Lower bounds from smaller clusters, for a biexciton with hole masses 5 and 1 and electron mass 1 in a plane

Four point charges move in a continuous plane, with H = Σ pᵢ²/2mᵢ + Σᵢ<ⱼ qᵢqⱼ/rᵢⱼ and ħ = 1. Particles 1 to 4 have charges +1, +1, −1, −1 and masses 5, 1, 1, 1. E is the bottom of the spectrum, at zero total momentum, with identical particles symmetric in space. Labels such as 13 name groups of particles. Bound E by splitting H.

Bounds are rounded outwards (lower ones down, upper ones up). Gaps, and percentages of them, come from the printed numbers.

If H is split into pieces, E is at least the sum of their ground energies. An attraction −g/r with kinetic energy νk²/2, where the momentum k is conjugate to the separation, has the ground energy −2g²/ν. An isolated pair has ν = 1/mᵢ + 1/mⱼ:
attracting pairs | g | ν | energy alone
13, 14 | 1 | 1.2 | −5/3
23, 24 | 1 | 2 | −1

Drop the repulsions (12, 34) and divide each particle's kinetic energy equally among its attractions. Rounded down, the pairs get ν₁₃ = ν₁₄ = 0.6; ν₂₃ = ν₂₄ = 1, so E ≥ −2[2 × 1/0.6 + 2 × 1/1] ≥ −10.6667. Better, particle 1 gives 0.5 to 13 and 0.5 to 14; 2 gives 0.5 to 23 and 0.5 to 24; 3 gives 0.7 to 13 and 0.3 to 23; 4 gives 0.7 to 14 and 0.3 to 24. Then ν₁₃ = ν₁₄ = ν₂₃ = ν₂₄ = 0.8, and E ≥ −2[4 × 1/0.8] = −10.0000.

At zero total momentum p₁ can be eliminated, and any combination Σcₙpₙ with cⱼ − cᵢ = 1 (and c₁ = 0) is conjugate to the separation of i and j. A semidefinite program picks
k₁₃ = 0.359p₂ + p₃ + 0.162p₄, ν₁₃ = 0.97
k₁₄ = 0.359p₂ + 0.162p₃ + p₄, ν₁₄ = 0.97
k₂₃ = −0.615p₂ + 0.385p₃ − 0.118p₄, ν₂₃ = 1.252
k₂₄ = −0.615p₂ − 0.118p₃ + 0.385p₄, ν₂₄ = 1.252
To three decimals, Σνk² is 1.197p₂² + 1.198p₃² + 1.198p₄² + 0.398p₂·p₃ + 0.398p₂·p₄ + 0.401p₃·p₄, and twice the kinetic energy is 1.2p₂² + 1.2p₃² + 1.2p₄² + 0.4p₂·p₃ + 0.4p₂·p₄ + 0.4p₃·p₄. Unrounded, the latter minus the former is positive semidefinite. So E ≥ −2[2 × 1/0.97 + 2 × 1/1.252] ≥ −7.3186.

A triple can also keep part of a repulsion. Each takes a positive part of the kinetic form, which fixes its three ν (rounded here, with their shares of the isolated values; the rest of each is spent in triples that lack that pair). Its energy is at least inf (hφ)/φ for its Hamiltonian h and any φ > 0 (Barta). Here log φ is a polynomial of 255 terms in compactified distances, and Bernstein expansions verify the infimum. With optimized shares:
134: potential −0.61/r₁₃ − 0.61/r₁₄ + 0.72/r₃₄, with ν₁₃ = 0.6279 (52%), ν₁₄ = 0.6279 (52%), ν₃₄ = 0.5197 (26%). Its pair 13 alone would have −1.185, and the triple is above −1.23662.
234: potential −0.29/r₂₃ − 0.29/r₂₄ + 0.28/r₃₄, with ν₂₃ = 0.5238 (26%), ν₂₄ = 0.5238 (26%), ν₃₄ = 0.0482 (2.4%). Its pair 23 alone would have −0.3211, and the triple is above −0.41427.
123 (and likewise 124): potential −0.39/r₁₃ − 0.71/r₂₃ + 0.5/r₁₂, with ν₁₃ = 0.5341 (45%), ν₂₃ = 1.2084 (60%), ν₁₂ = 0.2343 (20%). Its pair 23 alone would have −0.8343, and the triple is above −0.90683.
So E ≥ −1.23662 − 0.41427 − 2 × 0.90683 ≥ −3.4646.

From above, 200 correlated Gaussians give E ≤ −2.9446, in ball arithmetic. Relative to that energy:
pieces | E ≥ | gap | seconds
pairs, equal shares | −10.6667 | 262% | –
pairs, tuned shares | −10.0000 | 240% | –
pairs, mixed momenta | −7.3186 | 149% | 0.02
triples | −3.4646 | 18% | 140
Thus −3.4646 ≤ E ≤ −2.9446, from the row for triples. Triples close 88% of the gap that pairs leave.

The rest is uncertified. The triples' own trial energies add up to −3.4135, so up to about 9.8% of their gap comes from bounding them, and the rest from the splitting. With the repulsions dropped, the best triples would give about −6.98. In the Gaussian state the repulsion is 1.14 (12) and 1.19 (34), or 53% of the pairs' gap of 4.3740. Each triple's mean in that state exceeds its bound. The last column is the loss, relative to |E|, of the best splitting without that triple and its copies.
triple | mean | excess, over all copies | loss without it
134 | −1.09037 | 0.14625 | 17%
234 | −0.29518 | 0.11909 | 6.4%
123 (×2) | −0.77957 | 0.25452 | 54%

The relaxations' optimal ⟨1/r⟩, beside the Gaussian state's:
pairs | coupling | pairs' optimum | triples' optimum | Gaussians
12 | +1 | dropped | 1.0 | 1.14
13, 14 | −1 | 4.12 | 2.5 | 2.47
23, 24 | −1 | 3.19 | 1.8 | 1.64
34 | +1 | dropped | 0.89 | 1.19